A donor in a parabolic well and a perpendicular magnetic field

The confinement has ω_z = 0.25, and B = 3 lies along z. In effective atomic units and without spin, H = ½(p + A)² + 0.03125z² − 1/r, with A = (−1.5y, 1.5x, 0). Enclose E, the lowest level with L_z = m = −3 and odd parity under z → −z, in the 3D continuum.

Bounds, including intermediate ones, are rounded outwards (lower ones down, upper ones up), and each ε up to which W ≥ 0 is proved is rounded down. Gaps and percentages come from the printed numbers.

In this sector H = H₀ − 1/r with H₀ = ½p² + 1.125ρ² + 0.03125z² − 4.5, where ρ² = x² + y². Its transverse frequency is 1.5. Its spectrum in the sector starts at E₀ = 4·1.5 + 1.5·0.25 − 4.5 = 1.875.

Dropping the harmonic terms leaves the Coulomb level n = 5, so E ≥ −1/50 − 4.5. By the diamagnetic inequality in the half-space z > 0, 0.13(p + A)² − 1/r ≥ −0.125/0.26. The rest of H is at least 1.4325, so E ≥ 0.9517. The tangent 1.125ρ² ≥ 4.4899 − 4.48/ρ² turns |m| = 3 into 0.2 and n into 2.2, so dropping the well in z, E ≥ −0.1135. Giving 0.0385p² to the attraction puts its level n = 5 at −0.02/0.077. Then H₀ − 0.0385p² starts at 6.375·√0.923 − 4.5 ≥ 1.6246. Together, E ≥ 1.3648. From above, the trial function r⁴ e^(−λr) with nℓ = 5g has ⟨H⟩ = 0.5λ² − 0.2λ − 4.5 + (873/32)/λ², and λ = 2.8 gives E ≤ 2.3398.

To prove E ≥ ε, show that H − ε has no negative eigenvalue. For a share t of the kinetic energy, write H − ε = [t(p² + λ²)/2 − 1/r] + W. The bracket is diagonal in the Sturmians, which are Coulomb functions with the common exponent λ and ⟨1/r⟩ = 1. Its entries are tλn − 1, with n = radial nodes + ℓ + 1, so only the first few are negative. If W ≥ 0, then W ≥ WP(PWP)⁻¹PW for any projector P (Aronszajn), and with P on a few Sturmians that leaves a finite matrix. For one function φ, with w = ⟨s, Wφ⟩ on each Sturmian s, the determinant changes sign, so that one negative eigenvalue is lifted, if ⟨φ, Wφ⟩ + Σw²/(tλn − 1) < 0. Sturmians left out of a table have w = 0.

Take t = 0.061, λ = 3 and ε = 1.402. Then H₀ − 0.0305p² starts at 6.375·√0.939 − 4.5 ≥ 1.6775. That is at least ε + tλ²/2 = 1.6765, so W ≥ 0. For the single Sturmian φ with nℓ = 5g,
  Wφ = [14.085/r − 10.402 + 1.125ρ² + 0.03125z²]φ.
The table has each operator's element between s and φ at λ = 1. By scaling, w is their sum with the weights −10.402/3 ≈ −3.46733, 1.125/3³ ≈ 0.0416667 and 0.03125/3³ ≈ 0.00115741, plus 14.085 for s = φ.
s (nℓ) | overlap | ρ² | z² | w | tλn − 1 | w²/(tλn − 1)
5g | 5 | 120 | 45 | 1.800 | −0.085 | −38.12
6g | −√10/2 | −36√10 | −27√10/2 | 0.6895 | 0.098 | 4.851
7g | 0 | 72√55/11 | 27√55/11 | 2.044 | 0.281 | 14.87
7i | 0 | −42√110/11 | 42√110/11 | −1.622 | 0.281 | 9.363
8g | 0 | −12√55/11 | −9√55/22 | −0.3406 | 0.464 | 0.2500
8i | 0 | 6√385/11 | −6√385/11 | 0.4336 | 0.464 | 0.4052
The last column and ⟨φ, Wφ⟩ = 1.800 add up to −6.6 < 0. That lifts the bracket's only negative entry, so E ≥ 1.402.

Now P takes all Sturmians with n ≤ N. The upper bound is Rayleigh–Ritz's in the same shells, with its own λ, and both are checked in interval arithmetic.
N | functions | λ | t | lower | upper | gap/binding | seconds, given λ
5 | 1 | 3 | 0.061 | 1.402 | 2.34 | 2.3 | 0.009
6 | 2 | 3.5 | 0.05 | 1.407 | 2.13 | 1.8 | 0.01
7 | 4 | 3 | 0.057 | 1.434 | 1.75 | 0.78 | 0.01
9 | 9 | 3 | 0.055 | 1.449 | 1.58 | 0.32 | 0.01
11 | 16 | 4 | 0.0367 | 1.4633 | 1.521 | 0.14 | 0.02
14 | 30 | 4 | 0.03607 | 1.4701 | 1.484 | 0.034 | 0.02
18 | 56 | 4 | 0.03595 | 1.47168 | 1.4731 | 0.0035 | 0.03
24 | 110 | 4 | 0.03594 | 1.4718471 | 1.471879 | 7.9e-5 | 0.08
32 | 210 | 5 | 0.02566 | 1.4718537 | 1.47185575 | 5.1e-6 | 0.3
44 | 420 | 5 | 0.025 | 1.47185566949 | 1.47185566985 | 8.9e-10 | 0.2
The binding energy obeys 0.40314433015 ≤ E₀ − E ≤ 0.40314433051, and relative gaps use its lower end. The earlier lower bounds fall short of the best upper one by 1490% (free atom), 129% (diamagnetic inequality), 393% (tangent), 27% (shared kinetic energy) and 17% (one-function projection). For a host like GaAs (mass 0.067, permittivity 12.5) the energy unit is 11.7 meV, so this level lies about 4.72 meV below E₀ at 20.3 T.

Keeping only the lowest angular momenta, at N = 24 and the same λ, with t searched afresh:
max ℓ | its weight in ψ at N = 44 (uncertified) | lower | upper
4 | 0.5612 | 1.414 | 2.05
6 | 0.2881 | 1.450 | 1.68
8 | 0.1056 | 1.4644 | 1.553
10 | 0.0328 | 1.4694 | 1.503
12 | 0.0092 | 1.4709 | 1.483

At N = 24 and λ = 4, a small t leaves more Sturmians with tλn < 1, and a large t makes W ≥ 0 fail sooner:
t | 1/(tλ) | W ≥ 0 is proved up to ε = | lower
0.004 | 62.5 | 1.8302 | none found
0.009 | 27.8 | 1.7742 | none found
0.02 | 12.5 | 1.6509 | 1.4707
0.03594 | 6.96 | 1.47187 | 1.4718471
0.071 | 3.52 | 1.0765 | 1.076

The best Ritz function's moments (uncertified), with the first trial's in brackets, are ⟨1/r⟩ ≈ 0.421 (0.560), ⟨ρ²⟩ ≈ 2.62 (3.06) and ⟨z²⟩ ≈ 4.51 (1.15).

Other levels, bounded the same way:
sector | level | lower | upper | level − E ≥ | ≤
m = 0, even in z | 1 | 0.35077 | 0.35080 | −1.12109 | −1.12105
m = 0, odd in z | 1 | 1.31403 | 1.31405 | −0.15783 | −0.15780
m = −1, even in z | 1 | 0.82594 | 0.82595 | −0.64592 | −0.64590

The sector's lowest level of H + gρ² is concave in g, and its slope is the mean ⟨ρ²⟩. So the chords between lower bounds at ±g and E ≤ 1.47185566985 enclose that mean.
g | lower at g | lower at −g | mean ≥ | ≤
0.3 | 2.21292798133 | 0.62531554057 | 2.47 | 2.83
0.03 | 1.55002552249 | 1.39265425747 | 2.605 | 2.641
0.003 | 1.47971840260 | 1.46398262302 | 2.6209 | 2.6244
The magnetic moment is −dE/dB = 1.5 − 0.75⟨ρ²⟩, so it lies between −0.4683 and −0.4656.